A Coulomb centre in an anisotropic trap

(a) A particle in three dimensions has H = p₁² + p₂² + (9/4)p₃² − 1/r + y²/4 + z²/16, with ħ = 1 and momenta p₁, p₂, p₃ along x, y, z. Enclose its lowest energy E₀.
(b) As in (a), with H = p₁² + p₂² + (9/4)p₃² − 1/r + y²/4 + z².

Bounds are rounded outwards (lower ones down, upper ones up). Gaps and percentages come from the rounded numbers as printed.

(a) Split the coefficient of pᵢ² as sᵢ² + tᵢ². Expanding Σ‖(sᵢ∂ᵢ + κxᵢ/r)ψ‖² ≥ 0 gives Σsᵢ²pᵢ² ≥ (κ/r)Σsᵢ(1 − xᵢ²/r²) − κ², and the last sum is at least that of the two smallest sᵢ, so κ can be set to cancel the Coulomb term. The rest of each kinetic term goes to the trap, as t²p² + w²x² ≥ tw.

All of the kinetic energy: s = (1, 1, 3/2) needs κ = 1/(1 + 1) = 1/2, so E₀ ≥ −1/4 = −0.25.

One share for all axes: s = (4/5, 4/5, 6/5) leaves t = (3/5, 3/5, 9/10), and needs κ = 1/(4/5 + 4/5) = 5/8, so E₀ ≥ −25/64 + 3/10 + 9/40 = 43/320 > 0.134.

A share for each axis: s = (1, 3/5, 9/10) leaves t = (0, 4/5, 6/5), and needs κ = 1/(3/5 + 9/10) = 2/3, so E₀ ≥ −4/9 + 2/5 + 3/10 = 23/90 > 0.255.

A radial state sees the averages over the axes, (17/12)(−∇² + V) with V = 5r²/68 − 12/(17r); call the bracket's lowest level ε. The state ψ = e^(−a²r²/2) has ⟨rⁿ⁺²⟩/⟨rⁿ⟩ = (n + 3)/(2a²) and ⟨r⟩ = 2/(√π·a), and kinetic energy 3a²/2. So ⟨−∇² + V⟩ = 3a²/2 + 15/(136a²) − 24a/(17√π), which has a minimum near a = 0.602, and a = 3/5 gives ε ≤ 27/50 + 125/408 − 72/(85√π) < 0.369. Hence, from the unrounded value, E₀ ≤ (17/12)ε ≤ 8633/7200 − 6/(5√π) < 0.523.

So 0.255 ≤ E₀ ≤ 0.523, a gap of 39% of the kinetic energy (0.684). Numerically (uncertified) E₀ ≈ 0.3689. On the same scale the lower bounds −0.250, 0.134 and 0.255 miss it by 90%, 34% and 17%, and the upper by 23%.

(b) All of the kinetic energy: s = (1, 1, 3/2) needs κ = 1/(1 + 1) = 1/2, so E₀ ≥ −1/4 = −0.25.

One share for all axes: s = (3/5, 3/5, 9/10) leaves t = (4/5, 4/5, 6/5), and needs κ = 1/(3/5 + 3/5) = 5/6, so E₀ ≥ −25/36 + 2/5 + 6/5 = 163/180 > 0.905.

A share for each axis: s = (1, 4/5, 15/26) leaves t = (0, 3/5, 18/13), and needs κ = 1/(15/26 + 4/5) = 130/179, so E₀ ≥ −16900/32041 + 3/10 + 18/13 > 1.157.

A radial state sees the averages over the axes, (17/12)(−∇² + V) with V = 5r²/17 − 12/(17r); call the bracket's lowest level ε. The state ψ = e^(−a²r²/2) has ⟨rⁿ⁺²⟩/⟨rⁿ⟩ = (n + 3)/(2a²) and ⟨r⟩ = 2/(√π·a), and kinetic energy 3a²/2. So ⟨−∇² + V⟩ = 3a²/2 + 15/(34a²) − 24a/(17√π), which has a minimum near a = 0.813, and a = 4/5 gives ε ≤ 24/25 + 375/544 − 96/(85√π) < 1.013. Hence, from the unrounded value, E₀ ≤ (17/12)ε ≤ 7477/3200 − 8/(5√π) < 1.434.

So 1.157 ≤ E₀ ≤ 1.434, a gap of 21% of the kinetic energy (1.32). Numerically (uncertified) E₀ ≈ 1.3404. On the same scale the lower bounds −0.250, 0.905 and 1.157 miss it by 120%, 33% and 14%, and the upper by 7.1%.